The monomer–dimer gas on a two-dimensional net with coordination 4 and 6

The infinite net has sites A, B and C in each cell (r₁,r₂). The bonds are A–B, A–B(−1,0), A–C, A–C(0,−1), B–C, B–C(0,−1), C–C(0,1) and their translates, where a bare letter means cell 0. Dimers cover bonds, no two sharing a site, with activity z = 1/2. Bound the pressure p = lim (ln Z)/N per site.

Bounds are rounded outwards (lower ones down, upper ones up). Gaps and percentages come from the printed numbers.

By Heilmann–Lieb the matching polynomial's roots are real, with squares x ≤ 4(6 − 1) = 20. So p is the mean of g(x) = ½ ln(1 + (1/2)x), whose derivatives alternate in sign. By Godsil, ⟨xᵏ⟩ counts closed walks of length 2k on the tree of self-avoiding paths.

From A or B, the paths of 1, 2, … steps number 4, 16, 58, 188, 602, and the closed walks of 2, 4, … steps 4, 4² + 2×3 + 2×5 = 32, 4³ + 2×4×16 + 2×3² + 2×5² + 58 = 318, then 3490 and 40434.
From C, the paths of 1, 2, … steps number 6, 22, 66, 206, 690, and the closed walks of 2, 4, … steps 6, 6² + 4×3 + 2×5 = 58, 6³ + 2×6×22 + 4×3² + 2×5² + 66 = 632, then 7278 and 86616.
With four rings of 3 bonds per cell, the mean first departs from that on the tree of all non-reversing paths at k = 3: 1292/3 − 6×4/3 = 1268/3.

For k = 0, 1, …, the moments mₖ = ⟨xᵏ⟩ begin 1, 14/3, 122/3, 1268/3, 14258/3, 55828, 2022776/3, 24906448/3. The means of (20 − x)xᵏ begin 46/3, 158/3, 1172/3, 11102/3, 117676/3, 1326904/3.

A Gauss, Radau or Lobatto rule replaces the spectrum by a few weighted nodes with the same moments up to order K, fixing none, one or both ends of x's range as nodes. The others are the roots of a polynomial that is orthogonal under the weight which vanishes at those ends. The rule integrates a Hermite interpolant of g, whose remainder has one sign, so rules with a node at 0 give lower bounds and the others upper bounds.
K = 1: Lobatto gives (23/30) g(0) + (7/30) g(20), so p ≥ 0.279.
   Gauss gives g(14/3), so p ≤ 0.602.
K = 2: Radau gives (85/183) g(0) + (98/183) g(61/7), so p ≥ 0.449.
   Radau gives 0.9256 g(79/23) + (85/1143) g(20) ≈ 0.463 + 0.089, so p ≤ 0.552.
K = 3: Lobatto gives 0.4117 g(0) + 0.56429476 g(586/79) + (239/9940) g(20) ≈ 0 + 0.4371721 + 0.0288278, so p ≥ 0.465.
   Gauss, from the roots of 85x² − 1048x + 1434, gives 0.66293 g(1.5676) + 0.337066 g(10.7618) ≈ 0.1918 + 0.3123, so p ≤ 0.505.
K = 4: Radau, from the roots of 239x² − 3743x + 10971, gives 0.2938 g(0) + 0.4631 g(3.905) + 0.2431 g(11.76) ≈ 0 + 0.251 + 0.234, so p ≥ 0.485.
   Radau, from the roots of 7237x² − 81379x + 95133, gives 0.6195 g(1.325) + 0.37337 g(9.9197) + 0.007097 g(20) ≈ 0.1575 + 0.3332 + 0.0085, so p ≤ 0.500.
K = 5: Lobatto, from the roots of 95133x² − 1395316x + 3665467, gives 0.2712 g(0) + 0.45351 g(3.4283) + 0.27320 g(11.239) + 0.002071 g(20) ≈ 0 + 0.22641 + 0.25818 + 0.00248, so p ≥ 0.4870.
   Gauss, from the roots of 29007x³ − 556034x² + 2586083x − 1716630, gives 0.4864 g(0.7936) + 0.3266 g(6.050) + 0.1870 g(12.32) ≈ 0.0813 + 0.2274 + 0.1841, so p ≤ 0.4928.
K = 6: Radau, from the roots of 171663x³ − 3892611x² + 24732532x − 37793515, gives 0.2148 g(0) + 0.39071 g(2.2395) + 0.24566 g(7.7479) + 0.14882 g(12.689) ≈ 0 + 0.14677 + 0.19455 + 0.14837, so p ≥ 0.4896.
   Radau, from the roots of 5964743x³ − 108261561x² + 463451532x − 273116725, gives 0.458396 g(0.699074) + 0.32974 g(5.4641) + 0.21126 g(11.987) + 0.0006054 g(20) ≈ 0.06870 + 0.21713 + 0.20545 + 0.00073, so p ≤ 0.4921.

Gaps are relative to the last row's midpoint, p ≈ 0.491, and some odd K are skipped.
K | p ≥ | p ≤ | gap/p
6 | 0.4896 | 0.4921 | 0.51%
7 | 0.48999 | 0.49098 | 0.20%
8 | 0.49043 | 0.49085 | 0.086%
10 | 0.490564 | 0.490642 | 0.016%
12 | 0.490588 | 0.490604 | 0.0033%
13 | 0.4905903 | 0.4905969 | 0.0013%
These rules and 13 exact moments took 1 s. The Mayer series begins 7/6 − 61/24 + 317/36 − 7129/192 ≈ −29.70, with growing terms. At K = 8, knowing only x ≤ 40 gives p ≤ 0.49091, and having no ceiling p ≤ 0.49098, which multiply the gap by 1.1 and 1.3.

The covered share of the sites is ρ = ⟨zx/(1 + zx)⟩. Its derivatives in x alternate too, and the rules without the top node are Padé approximants. These are the first few.
ρ ≤ 14z/(3 + 14z) = 0.7000
ρ ≥ 98z/(21 + 183z) ≥ 0.4355
ρ ≤ (1190z + 4302z²)/(255 + 3144z + 4302z²) ≤ 0.5756
ρ ≥ (3346z + 23244z²)/(717 + 11229z + 32913z²) ≥ 0.5140
ρ ≤ (406098z + 4245622z² + 5149890z³)/(87021 + 1668102z + 7758249z² + 5149890z³) ≤ 0.5446
K = 13 gives 0.534866 ≤ ρ ≤ 0.534931. The Bethe approximation, which ignores rings, gives p ≈ 0.4927, and that lies 0.43% of p above the upper bound.